Carrying a lower bound's operators from one geometry to the next: one C=C bond and one lone pair of propadienone with its C1–C2 bond stretched to 1.50 Å

Propadienone (C₃H₂O, SMILES C=C=C=O, with its heavy atoms numbered from the left), with its C1–C2 bond stretched from 1.31 to 1.50 Å. It lies in the xy plane. We keep 6 electrons in 5 localized RHF/6-31G* orbitals, and freeze the other 22. Filled in the mean field: 1 = p(O), 2 = σ(C1–C2), 3 = πz(C1–C2). Empty: 4 = πz*(C1–C2), 5 = σ*(C1–C2).

Let a_p and b_p remove an up and a down electron from orbital p, and E_pq = a_p†a_q + b_p†b_q. Then H = Σ h_pq E_pq + ½ Σ (pq|rs) (E_pq E_rs − δ_qr E_ps) is defined by these rounded integrals, with h_pq = h_qp and (pq|rs) = (qp|rs) = (rs|pq). Any others are set to zero. That can drop small repulsion integrals. With that and the rounding, this H is only a model of the active space. Energies are in millihartree.
h11 = −2039, h22 = −2751, h33 = −2099, h44 = −1880, h55 = −1779, h12 = −4, h15 = −8, h25 = 103, h34 = 118
(11|11) = 703, (11|22) = 184, (11|33) = 206, (11|44) = 185, (11|55) = 182, (22|22) = 696, (22|33) = 461, (22|44) = 488, (22|55) = 654, (33|33) = 411, (33|44) = 424, (33|55) = 458, (44|44) = 486, (44|55) = 510, (55|55) = 665
(12|12) = 2, (23|23) = 51, (24|24) = 24, (25|25) = 153, (34|34) = 129, (35|35) = 25, (45|45) = 41
(11|12) = −3, (11|15) = −12, (11|25) = −25, (11|34) = −40, (22|12) = 8, (22|15) = 8, (22|25) = −12, (22|34) = −5, (33|12) = 2, (33|15) = 4, (33|25) = −24, (33|34) = −30, (44|12) = 4, (44|15) = 6, (44|25) = 17, (44|34) = 23, (55|12) = 7, (55|15) = 8, (55|34) = 6
(12|25) = 4, (12|34) = 4, (14|23) = 2, (15|25) = 3, (15|34) = 2, (23|35) = −6, (23|45) = 42, (24|35) = 24, (24|45) = 2, (25|34) = 106

E₀ is the lowest energy of this finite-basis H for 6 electrons with total spin 0. ⟨H⟩ is linear in the moments γ_pq = ⟨E_pq⟩ and Γ(pq|rs) = ⟨E_pq E_rs⟩ − δ_qr γ_ps, the spin-free one- and two-electron reduced density matrices (RDMs). As H is real, we can take the state to be real, with γ_pq = γ_qp and Γ(pq|rs) = Γ(rs|pq) = Γ(qp|sr). Minimizing ⟨H⟩ over all values of the moments that meet a chosen set of necessary conditions is a semidefinite program, and gives a lower bound (the variational 2-RDM method, or bootstrap).

Our operators are the excitations E_pq, the triplet excitations M_pq = √6 b_p†a_q, the singlet pairs S_pq = b_q a_p + b_p a_q, the triplet pairs T_pq = √6 a_q a_p, the hole pairs S† and T†, and c_p = √2 a_p and c†. The square roots only clear fractions. Averaging a state over all directions of its spin leaves γ and Γ unchanged, so we always do so, for trial states too. Then γ and Γ determine the averages of our operators' products. Normal ordering gives
⟨E_pq†E_rs⟩ = δ_pr γ_qs + Γ(qp|rs)
⟨S_pq†S_rs⟩ = Γ(pr|qs) + Γ(ps|qr)
For holes, add 2δ_pq w_rs + 2δ_rs w_pq − δ_ps w_rq − δ_rq w_ps to each Γ(pq|rs), where w = δ − γ.

The N-representability conditions that we impose are:
- Sum rules, two for the number of electrons and one for the total spin: Σ γ_pp = 6, Σ_r Γ(pq|rr) = 5γ_pq and Σ_r Γ(pr|rq) = −γ_pq.
- Box bounds: 0 ≤ γ_pp ≤ 2, 0 ≤ Γ(pp|qq) ≤ 4, and any other γ is within ±1 and Γ within ±2.
- ⟨A†A⟩ ≥ 0 for each single operator A above.
- The square O†O has ⟨O†O⟩ ≥ 0 for every real combination O of the operators in a chosen basis, so that their moment matrix ⟨A†B⟩ is positive semidefinite. It has a block for each type of operator, and the constant 1 counts as type E. Complete blocks give the P (S, T), Q (S†, T†) and G (E, M) conditions.

This H is small enough to diagonalize, so we do that first. To make a trial state, we take the main kets of the exact lowest state, and optimize and round their amplitudes. This trial state, which we don't normalize, gives an upper bound. In its kets, pq creates the singlet pair a_p†b_q† + a_q†b_p†, and pp creates a_p†b_p†.
ψ = 200|11 22 33⟩ − 38|11 22 44⟩ − 14|11 33 55⟩ + 7|11 22 34⟩ − 7|11 25 34⟩ + 6|11 23 45⟩ + 5|11 44 55⟩ − 3|11 22 55⟩ − 3|11 33 44⟩
Its energy is U ≈ −8726.292, and its correlation energy, counted from its first ket, is 56. The orbitals hold 2.00, 1.98, 1.92, 0.08 and 0.02 electrons. By the gap we mean U minus the lower bound, and by a gain or loss a rise or fall of the lower bound. We also solve with complete blocks beforehand, and use that bound and E₀ to judge our progress and decide when to stop.

We start from 25 operators, and add 4 by a quick search that, after each solve, takes the candidate with the highest estimated gain per operator. That gives this basis:
Complete blocks: M
Block E: E25, E34, E43, E52
The bound is then −8750.97.

At each step we look for single operators or small groups that would rule out the current minimizer, and shortlist them, mainly by cheap estimates that use ψ. We try each candidate by solving again, and keep the one that raises the bound most per operator. Those that we show or work through are picked afterwards: the winner, and a sample that favours large gains and violations. Choices are made before rounding, and ties or very near ties are broken arbitrarily. Gains, losses and computed bounds follow from the rounded gaps, so a very small gain or loss shows as zero. Moments, matrix entries, weights and other diagnostics are each rounded from unrounded values, so they can disagree in the last digits, or show as zero when small. Numbers are computed in floating point unless they are called proved. Proved bounds are rounded outwards, and the windows between them come from the printed numbers, as do percentages. By the minimizer we mean the optimal moments, taken near their analytic centre if they aren't unique.

In tables, O combines the new operators, and perhaps some already in the basis, so that its square has a negative average at the minimizer.

Steps 1 to 4, showing only what we keep:
step | gap | add | O | ⟨O†O⟩ | in ψ | gain
1 | 24.68 | E32, E45 | E45 + 0.8 E32 | −0.17 | 0.008 | 10.23
2 | 14.45 | E23 | E45 + 0.9 E23 + 0.6 E32 | −0.11 | 0.022 | 3.65
3 | 10.80 | E44 | E25 + 0.2 E44 + 0.1 E43 + 0.1 E52 | −0.0043 | 0.0073 | 1.07
4 | 9.73 | E22 | E34 + 0.2 E43 + 0.1 E52 − 0.06 E22 | −0.011 | 0.0068 | 1.00

The dual solution is a certificate: it writes ⟨H⟩ as the bound plus nonnegative terms, such as weighted squares. A term's slack is its value in ψ, so the slacks add up to the gap and show where the bound, or ψ, falls short. In a tight certificate, an operator's square can therefore have a large weight only if the operator nearly annihilates ψ. A certificate's split into squares isn't unique, so squares that we quote in different places can come from different splits. If a square averages to −v at the minimizer, forcing it up to zero should raise the bound by about kv²/2, where k is its stiffness. A new operator often gains more than that, since it allows other squares too. One extra solve gives the stiffness of every square: 1/k = gᵀ(∇²Φ)⁻¹g, where g is the gradient of that average with respect to the independent moments, and Φ = −μ Σ log det is the interior-point solver's barrier, summed over the blocks and scalar inequalities, at the central path's point with μ = gap/200.

Step 5. The gap is 8.73. We try 22 candidates, and show 7.
Terms with most slack, taking at most one from each block: the square of M45 − 0.69 M23 − 0.31 M35 − 0.22 M54 + … with weight 38 has 1.7; the square of E25 + 0.5 E34 + 0.19 E43 + 0.15 E52 + … with weight 297 has 0.9.
add | lowest eigenvector of the enlarged matrix | eigenvalue −v | eigenvector's square in ψ | k | kv²/2 | gain
E14 | 0.7 E14 + 0.6 E45 + 0.3 E32 + 0.2 E23 | −0.0024 | 0.0019 | 1700 | <0.01 | 0.01
E24 | 0.8 E24 + 0.4 E45 + 0.4 E23 + 0.2 E32 | −0.0035 | 0.0048 | 6000 | 0.04 | 0.07
E54 | 0.6 E45 + 0.6 E23 + 0.4 E54 + 0.3 E32 | −0.016 | 0.0032 | 9700 | 1.2 | 1.29
S22, S33, S55 | S55 + 0.1 S22 + 0.05 S33 | −0.029 | 0.0089 | 4600 | 1.9 | 1.90
S22, S55 | S55 + 0.1 S22 | −0.020 | 0.0057 | 4900 | 1.0 | 1.19
T25, T34 | 0.7 T25 + 0.7 T34 | −0.033 | 0.0013 | 3600 | 2.0 | 1.46
T25†, T34† | 0.7 T25† + 0.7 T34† | −0.033 | 0.0013 | 3800 | 2.1 | 1.46
We keep E54, which moves an electron from πz*(C1–C2) to σ*(C1–C2).

Step 6. The gap is 7.44. We try 22 candidates, and show 10.
Slack in each block or other part of the certificate, leaving out any that rounds to zero: single operators 1.4, E 1.6, M 4.4.
(a) The minimizer has Γ(22|22) = 1.952 (1.965 in ψ) and Γ(25|25) = −0.20 (−0.14 in ψ; coefficient 153 in ⟨H⟩, counting every term with this moment). For A = S22†, B = S55† and C = S44†,
⟨A†A⟩ = 4 − 4γ22 + 2Γ(22|22) = 0.025
⟨A†B⟩ = 2Γ(25|25) = −0.40, ⟨B†B⟩ = 4 − 4γ55 + 2Γ(55|55) = 3.91
⟨A†C⟩ = 2Γ(24|24) = −0.18, ⟨B†C⟩ = 2Γ(45|45) = 0.03, ⟨C†C⟩ = 4 − 4γ44 + 2Γ(44|44) = 3.78
So O = A + 0.1B + 0.05C has ⟨O†O⟩ = −0.024, against 0.0083 in ψ.
Adding S22†, S44† and S55† would give the enlarged matrix the lowest eigenvalue −0.023, whose eigenvector's square has stiffness 2700, which suggests a gain of 0.71. They gain 1.29.
(b) The minimizer has Γ(44|55) = 0.029 (0.014 in ψ) and Γ(33|55) = 0.041 (0.031 in ψ). For A = E22, B = E33, C = E44 and D = E55,
⟨A†A⟩ = γ22 + Γ(22|22) = 3.922
⟨A†B⟩ = Γ(22|33) = 3.791, ⟨B†B⟩ = γ33 + Γ(33|33) = 3.801
⟨A†C⟩ = Γ(22|44) = 0.160, ⟨B†C⟩ = Γ(33|44) = 0.009, ⟨C†C⟩ = γ44 + Γ(44|44) = 0.162
⟨A†D⟩ = Γ(22|55) = 0.007, ⟨B†D⟩ = Γ(33|55) = 0.041, ⟨C†D⟩ = Γ(44|55) = 0.029, ⟨D†D⟩ = γ55 + Γ(55|55) = 0.044
So O = A − B − C + D has ⟨O†O⟩ = −0.081, against 0.0068 in ψ.
Adding E33 and E55 would give eigenvalue −0.020 and stiffness 2900, so we expect 0.58. They gain 0.68, and separately they gain 0.13 and 0.07.
Gains from other candidates: E11 → 0.06; E15 → 0.10; E33 → 0.13; E35 → 0.16; E51 → 0.10; E55 → 0.07; S22, S33 and S55 → 1.12; T25† and T34† → 0.39.
We keep S22†, S44† and S55†. To see why S22† and S55† go together, note that S22†|11 33 55⟩ = S55†|11 22 33⟩. These kets have amplitudes −14 and 200 in ψ, so they cancel in S22† + 0.07 S55†. Its square averages to 0.0014 in ψ, against 0.022 for S22† alone. The new certificate has S55† in the square of S22† + 0.09 S55† + 0.04 S44†, with weight 99, and its cross terms with S55† supply 37 of the coefficient 153 of Γ(25|25) in ⟨H⟩.

Steps 7 to 10, showing only what we keep:
step | gap | add | O | ⟨O†O⟩ | in ψ | gain
7 | 6.15 | S33† | S22† + S33† + 0.2 S44† + 0.1 S55† | −0.053 | 0.0014 | 0.43
8 | 5.72 | E24 | E24 + 0.8 E23 + 0.3 E54 | −0.018 | 0.0045 | 0.29
9 | 5.43 | E35 | E24 + E35 | −0.011 | 0.0027 | 0.44
10 | 4.99 | E53 | E35 + 0.04 E53 | −0.0022 | 0.0024 | 0.42

With 13 operators added, the gap is 4.57. We stop here, and accept this gap against the 1.722 that complete blocks would leave. We try removing each operator in turn, and drop E32, M11, M41 and M51, which add little. The gap is then 4.73.

The sum-of-squares certificate for the conditions that we chose, rounded to rational numbers and verified in exact arithmetic, proves E₀ ≥ −8731.03. These are some of its main squares:
weight | operator | slack
379 | E25 + 0.37 E34 + 0.17 E43 + 0.12 E52 + … | 0.56
195 | E23 + 0.52 E54 + 0.27 E45 − 0.06 E35 + … | 0.49
90 | E34 + 0.2 E43 + 0.09 E52 + 0.08 E44 + … | 0.26
41 | M25 + 0.57 M34 − 0.17 M55 − 0.15 M43 + … | 0.16
Note that E25|11 25 34⟩ = 2 E43|11 22 33⟩ and E25|11 23 45⟩ = −E43|11 22 33⟩. In ψ, |11 25 34⟩, |11 23 45⟩ and |11 22 33⟩ have amplitudes −7, 6 and 200, so they cancel in E25 + 0.1 E43. Its square averages to 0.010 in ψ, against 0.029 for E25 alone.
Since E23 puts an electron into the nearly full σ(C1–C2), it nearly annihilates ψ, and its square averages to only 0.027 there.
Note that E34|11 22 44⟩ = E43|11 22 33⟩. These kets have amplitudes −38 and 200 in ψ, so they cancel in E34 + 0.19 E43. Its square averages to 0.025 in ψ, against 0.093 for E34 alone.

With the trial state, we have proved −8731.03 ≤ E₀ ≤ −8726.29, a window of 4.74, or 8.5% of ψ's correlation energy. Our earlier diagonalization gave E₀ ≈ −8726.52, so the lower bound is off by 4.51 and the upper by 0.23.

The next geometry: 6 electrons in 5 orbitals of propadienone with its C1–C2 bond stretched to 2.45 Å. The orbitals are now 1 = p(O), 2 = σ(C1–C2), 3 = πz(C1–C2–C3), 4 = πz*(C1–C2), 5 = σ*(C1–C2). We number each geometry's orbitals to match the last as well as we can, by their names, integrals and mean-field density, and carry each operator over by those numbers. H now has these integrals:
h11 = −2054, h22 = −1931, h33 = −1736, h44 = −1622, h55 = −1668, h12 = 72, h15 = 11, h25 = 154, h34 = 184
(11|11) = 694, (11|22) = 200, (11|33) = 204, (11|44) = 177, (11|55) = 162, (22|22) = 420, (22|33) = 341, (22|44) = 365, (22|55) = 432, (33|33) = 342, (33|44) = 362, (33|55) = 357, (44|44) = 415, (44|55) = 415, (55|55) = 518
(12|12) = 7, (15|15) = 5, (23|23) = 19, (24|24) = 16, (25|25) = 143, (34|34) = 148, (35|35) = 17, (45|45) = 28
(11|12) = −22, (11|15) = −35, (11|25) = −40, (11|34) = −45, (22|12) = 11, (22|15) = 9, (22|25) = −37, (22|34) = −36, (33|12) = 3, (33|15) = 8, (33|25) = −18, (33|34) = −26, (44|12) = 12, (44|15) = 13, (44|34) = −2, (55|12) = 21, (55|15) = 20, (55|25) = 31, (55|34) = 25
(12|15) = 2, (12|25) = 8, (12|34) = 8, (14|45) = 2, (15|25) = 14, (15|34) = 11, (23|24) = −4, (23|35) = −2, (23|45) = 20, (24|35) = 16, (24|45) = −3, (25|34) = 117

As before, we first diagonalize H, solve with complete blocks, and make a trial state:
ψ = 50|11 22 33⟩ − 16|11 22 44⟩ − 11|11 33 55⟩ + 6|11 44 55⟩ + 5|11 23 45⟩ + 2|11 25 33⟩ − 2|11 25 34⟩ + 2|12 33 55⟩ − |12 44 55⟩ + |13 22 45⟩
Its energy is U ≈ −7178.155, and its correlation energy, counted from its first ket, is 120. The orbitals hold 2.00, 1.84, 1.76, 0.24 and 0.16 electrons.

With the same 38 operators, the bound is −7223.9 and the gap is 45.7. This is what removing some of them would lose, for the last H and for this one:
operator | loss before | loss now
E22 | 1.60 | 7.0
E35 | 0.67 | 1.2
M24 | 5.29 | 35.8
M31 | 0.13 | 0.2
M33 | 1.07 | 73.6
M42 | 1.35 | 6.6
M53 | 8.29 | 38.5
M54 | 0.18 | 10.1
S33† | 1.50 | 5.0
S44† | 2.29 | 4.0

Step 1. The gap is 45.7. We try 26 candidates, and show 8.
Terms with most slack: 5.0(2 + Γ(15|15)) has 10; the square of M35 − 0.64 M45 + 0.39 M14 − 0.15 M42 + … with weight 37 has 8.
(a) The minimizer has Γ(34|55) = −0.216 (−0.01 in ψ; coefficient 50 in ⟨H⟩), γ33 = 1.64, γ44 = 0.34, γ55 = 0.30, Γ(34|34) = −0.61, Γ(34|43) = −0.04 and Γ(55|55) = 0.16. For O = E34 + 0.6 E55 + 0.4 E43,
⟨O†O⟩ = [γ44 + Γ(34|43)] + 0.36[γ55 + Γ(55|55)] + 0.16[γ33 + Γ(34|43)] + 1.68Γ(34|55) + 0.8Γ(34|34) = 0.300 + 0.166 + 0.256 − 0.363 − 0.488 = −0.129, against 0.15 in ψ.
Adding E55 would give eigenvalue −0.17 and stiffness 240, so we expect 3.5. It gains 11.0.
(b) The minimizer has Γ(15|15) = −2 (0.00 in ψ; coefficient 5 in ⟨H⟩) and Γ(11|11) = 1.94. For O = S55 + 0.6 S11,
⟨O†O⟩ = 2Γ(55|55) + 0.72Γ(11|11) + 2.4Γ(15|15) = 0.32 + 1.40 − 4.80 = −3.08, against 1.6 in ψ.
Adding S11 and S55 would give eigenvalue −2.3 and stiffness 25, so we expect 66, except that a gain can't exceed the gap. They gain 7.1.
Gains from other candidates: the constant → 1.5; E41 → 0.3; E51 → 7.4; M51 → 10.2; S11† → 10.0; T13†, T14† and T45† → 3.8.
We keep E55, which counts the electrons in σ*(C1–C2).

Step 2. The gap is 34.7. We try 26 candidates.
The off-diagonal moments that lower the minimizer's energy most, relative to ψ, are Γ(25|25) = −0.54 (−0.42 in ψ; coefficient 143 in ⟨H⟩), γ34 = −0.040 (−0.012 in ψ; coefficient 368 in ⟨H⟩) and Γ(15|15) = −2 (0.00 in ψ; coefficient 5 in ⟨H⟩).
As a check, we then solve for each operator not yet in block E, with these gains: the constant → 4.8; E11 → 4.0; E12 → 0.3; E13 → 0.4; E14 → 1.7; E15 → 5.5; E21 → 0.1; E31 → 0.0; E32 → 0.4; E33 → 4.3; E41 → 0.4; E42 → 0.4; E51 → 6.3.
And for each not yet in block M: M11 → 0.0; M41 → 1.3; M51 → 10.0.
And for each not yet in block S†: S11† → 10.0; S12† → 0.1; S13† → 0.0; S14† → 0.0; S15† → 0.1; S23† → 0.0; S24† → 0.0; S25† → 0.4; S34† → 0.4; S35† → 0.0; S45† → 0.0.
The best of these is also the best of our candidates. We keep M51, which moves an electron from p(O) to σ*(C1–C2) and flips its spin.

With 2 operators added, the gap is 24.65. We stop here, and accept this gap against the 9.69 that complete blocks would leave. We try removing each operator in turn, and drop E53 and M31, which add little. The gap is then 24.88.

The sum-of-squares certificate for the conditions that we chose, rounded to rational numbers and verified in exact arithmetic, proves E₀ ≥ −7203.04. These are some of its main squares:
weight | operator | slack
122 | E25 + 0.86 E34 + 0.46 E43 + 0.41 E52 + … | 6.4
50 | E23 + 0.7 E54 − 0.21 E35 + 0.17 E45 + … | 0.7
49 | M55 + 0.97 M44 + 0.66 M22 + 0.51 M33 + … | 0.6
14 | M33 + 0.85 M22 + 0.66 M34 + 0.45 M25 + … | 0.5
Note that E25|11 33 55⟩ = E52|11 22 33⟩. These kets have amplitudes −11 and 50 in ψ, so they cancel in E25 + 0.22 E52. Its square averages to 0.068 in ψ, against 0.16 for E25 alone.

With the trial state, we have proved −7203.04 ≤ E₀ ≤ −7178.15, a window of 24.89, or 21% of ψ's correlation energy. Our earlier diagonalization gave E₀ ≈ −7179.67, so the lower bound is off by 23.37 and the upper by 1.52.

Here is a summary, with the gap that each H has if we give it the final basis, or complete blocks:
C1–C2 in Å | gap at first | added | dropped | kept | gap then | with the final basis | with complete blocks
1.5 | 24.68 | 13 | 4 | 38 | 4.73 | 5.28 | 1.722
2.45 | 45.7 | 2 | 2 | 38 | 24.88 | 24.88 | 9.69